Spectral gap of a quantum graph with eleven vertices and 17 wires

The wires are AB, AF, AI, BE, CD, DF, GH, HJ, IJ, JK of length 1; AH, BC, CE, DG, DH, EG, FI of length 3. The Hamiltonian is −d²/dx², with ψ continuous and outgoing slopes that add up to zero at each vertex, so λ₁ = 0. Bound the gap λ₂. How far does it rise when two vertices are merged?

Bounds are rounded outwards (lower ones down, upper ones up). Percentages and ratios come from the printed bounds.

Cutting JK disconnects the graph, so rearrangement compares it only with an interval of the same length 31 (Nicaise): λ₂ ≥ π²/961 ≥ 0.0102.

From above, take ψ linear on each wire, with A = 2, B = −5, C = −7, D = −1, E = −8, F = 2, G = 1, H = 5, I = 6, J = 8, K = 9.

wire | ℓ | ∫ψ′² | ∫ψ | ∫ψ²
AB | 1 | 49 | −3/2 | 19/3
AF | 1 | 0 | 2 | 4
AH | 3 | 3 | 21/2 | 39
AI | 1 | 16 | 4 | 52/3
BC | 3 | 4/3 | −18 | 109
BE | 1 | 9 | −13/2 | 43
CD | 1 | 36 | −4 | 19
CE | 3 | 1/3 | −45/2 | 169
DF | 1 | 9 | 1/2 | 1
DG | 3 | 4/3 | 0 | 1
DH | 3 | 12 | 6 | 21
EG | 3 | 27 | −21/2 | 57
FI | 3 | 16/3 | 12 | 52
GH | 1 | 16 | 3 | 31/3
HJ | 1 | 9 | 13/2 | 43
IJ | 1 | 4 | 7 | 148/3
JK | 1 | 1 | 17/2 | 217/3
all | 31 | 598/3 | −3 | 2141/3

With its mean removed, λ₂ ≤ (598/3)/(2141/3 − (−3)²/31) = 9269/33172 ≤ 0.2795.

On all such functions, ∫ψ′² − 0.27∫ψ² has the diagonal (2.793, 1.883, 1.037, 1.947, 1.037, 1.883, 1.037, 1.947, 1.883, 2.73, 0.91) and the off-diagonals −1.045 for ℓ = 1 and −0.4683 for ℓ = 3. Of its pivots 2.79, 1.49, 0.890, 0.719, −1.62, 1.70, 1.30, 1.42, 1.19, 1.30, 0.070, one is negative, so these functions' gap exceeds 0.27. The rest of a general ψ vanishes at the vertices, adds its energy without a cross term, and costs at least π²/9. By Cauchy–Schwarz, 1/λ₂ ≤ 1/0.27 + 9/π², so λ₂ ≥ 0.2166. Dividing the wires into equal elements, the same two arguments give:

length | nodes | lower | upper | width/upper | time
1 | 25 | 0.2424 | 0.2486 | 2.5% | 1 ms
1/2 | 56 | 0.2433 | 0.2449 | 0.65% | 3 ms
1/4 | 118 | 0.24353 | 0.24391 | 0.16% | 8 ms
1/8 | 242 | 0.243582 | 0.243677 | 0.039% | 40 ms

On a wire of length ℓ, a solution of energy k² is fixed by its end values, which allows an exact count. The number of levels below k² is Σ⌊kℓ/π⌋ plus the number of negative Gaussian pivots of the vertex matrix with diagonal Σ cot kℓ and off-diagonals −1/sin kℓ.

Here every kℓ is below π, so only the pivots count.

k | pivots, A to K | count
0.49355 | 5.67, 3.02, 1.71, 1.29, −4.60, 3.19, 2.55, 2.70, 2.27, 2.40, 0.00019 | 1
0.49356 | 5.67, 3.02, 1.71, 1.29, −4.60, 3.19, 2.55, 2.70, 2.27, 2.40, −6.5×10⁻⁵ | 2

The count alone gives 0.2435916 ≤ λ₂ ≤ 0.2436015, and its lower bound is 24 times the first one.

Merging is one constraint, so the new gap lies between λ₂ and λ₃. The same count gives λ₃ ≤ 0.3605, and is repeated for eight of the 55 pairs, starting where the trial ψ differs most.

merged | trial ψ at its vertices | new λ₂ ≥ | new λ₂ ≤ | change of midpoint
E with K | −8, 9 | 0.35295 | 0.35296 | +45%
C with I | −7, 6 | 0.33634 | 0.33635 | +38%
E with F | −8, 2 | 0.29864 | 0.29865 | +23%
A with B | 2, −5 | 0.32720 | 0.32721 | +34%
A with J | 2, 8 | 0.26337 | 0.26338 | +8.1%
B with D | −5, −1 | 0.25334 | 0.25335 | +4.0%
D with F | −1, 2 | 0.25439 | 0.25440 | +4.4%
A with G | 2, 1 | 0.24416 | 0.24417 | +0.23%

Among these, the largest rise is 45%, for E with K.